Two-mode Rabi model with a Stark term: bounds on ⟨a†a⟩

A doublet (σz = ±1, σ₊ = σ₋† = |↑⟩⟨↓|) couples to untruncated oscillators a and b. In units of a's quantum,
H = a†a + b†b + σz + 0.5σz a†a + 0.3(ab + a†b†)(σ₊ + σ₋).
Enclose ⟨a†a⟩ in the lowest of the states that H connects to |0,0,↑⟩ (no quanta in a, none in b).

Bounds are rounded outwards (lower ones down, upper ones up), and pivots are rounded down. Widths come from the printed numbers.

abσ₋ annihilates |0,0,↑⟩, and a†b†σ₋ and a†b†σ₊ alternately generate |0,0,↑⟩, |1,1,↓⟩, |2,2,↑⟩, |3,3,↓⟩, |4,4,↑⟩, …. In this chain d(n) = ⟨n|H|n⟩ and β(n) = ⟨n−1|H|n⟩², counting sites from 0.
|2j,2j,↑⟩: d(2j) = 2j + 2j + 1 + 0.5(2j) = 5j + 1, β(2j) = 0.09(2j)².
|2j+1,2j+1,↓⟩: d(2j+1) = (2j+1) + (2j+1) − 1 − 0.5(2j+1) = 3j + 0.5, β(2j+1) = 0.09(2j+1)².
Thus d = 1, 0.5, 6, 3.5, 11, 6.5, 16, 9.5, … and β = 0, 0.09, 0.36, 0.81, 1.44, 2.25, 3.24, 4.41, ….

The lowest state is a trial state for H + εa†a, whose lowest level therefore obeys E(ε) ≤ E(0) + ε⟨a†a⟩. So E(0) is needed from above, and E(±ε) from below. The state ψ = (43, −100, 11, −3) has Σψ² = 11979 and Σdψ² = 1849 + 5000 + 726 + 31.5 = 7606.5, and the links subtract 2(4300√0.09 + 1100√0.36 + 33√0.81) ≥ 3959.4, so ⟨H⟩ ≤ (7606.5 − 3959.4)/11979 ≤ 0.3045. Its own value of a†a, (10000 + 242 + 27)/11979 ≈ 0.857, is no bound.

For ε = 0.05, d(2j) = 5.1j + 1 and d(2j+1) = 3.1j + 0.55. For any weight q > 0, a link can lower the energy by at most qψ(n)² + (β/q)ψ(n−1)², by a completed square. So H ≥ diag R, with R(n) = d(n) − q(n) − β(n+1)/q(n+1) and q(0) = 0. The weights q(2j) = 2(2j) and q(2j+1) = 2j+1 give
R(2j) = 5.1j + 1 − 2(2j) − 0.09(2j+1) = 0.92j + 0.91,
R(2j+1) = 3.1j + 0.55 − (2j+1) − 0.045(2j+2) = 1.01j − 0.54.
Beyond site 3, R(n) ≥ R(5) = 1.48 ≥ x = 0.3466, so there the pivots of H − x, eliminated inwards by p(n) = d(n) − x − β(n+1)/p(n+1), are at least q(n). From q(4) = 8, rounding down:
p(3): 3.3034 − 1.44/8 → 3.1234
p(2): 5.7534 − 0.81/3.1234 → 5.494
p(1): 0.2034 − 0.36/5.494 → 0.1378
p(0): 0.6534 − 0.09/0.1378 → 0.0002
All are positive, so E(0.05) ≥ 0.3466.

For ε = −0.05, d(2j) = 4.9j + 1 and d(2j+1) = 2.9j + 0.45. The same q gives R(2j) = 0.72j + 0.91 and R(2j+1) = 0.81j − 0.64. Beyond site 3, R(n) ≥ R(5) = 0.98 ≥ x = 0.2609, and from q(4) = 8:
p(3): 3.0891 − 1.44/8 → 2.9091
p(2): 5.6391 − 0.81/2.9091 → 5.3606
p(1): 0.1891 − 0.36/5.3606 → 0.1219
p(0): 0.7391 − 0.09/0.1219 → 0.0007
So E(−0.05) ≥ 0.2609.

Hence ⟨a†a⟩ ≥ (0.3466 − 0.3045)/0.05 = 0.842 and ⟨a†a⟩ ≤ (0.3045 − 0.2609)/0.05 = 0.872. With more digits in the energies, and ⟨a†a⟩ ≈ 0.857 as the scale:
last site kept | ε | lower | upper | width/⟨a†a⟩
1 | ±0.1 | 0.08 | 3.40 | 3.9
1 | ±0.01 | −6.7 | 8.4 | 18
1 | ±0.001 | −75 | 77 | 177
3 | ±0.1 | 0.837 | 0.875 | 0.044
3 | ±0.01 | 0.839 | 0.875 | 0.042
3 | ±0.001 | 0.70 | 1.02 | 0.37
7 | ±0.1 | 0.838 | 0.873 | 0.041
7 | ±0.01 | 0.8552 | 0.8586 | 0.0040
7 | ±0.001 | 0.85674 | 0.85708 | 4.0e-4

The curvature −E″(0) ≈ 0.34 adds about 0.34|ε| to the width at small ε, while errors in the energies are divided by |ε|. From the row with last site 7 and ε = ±0.001, 0.85674 ≤ ⟨a†a⟩ ≤ 0.85708.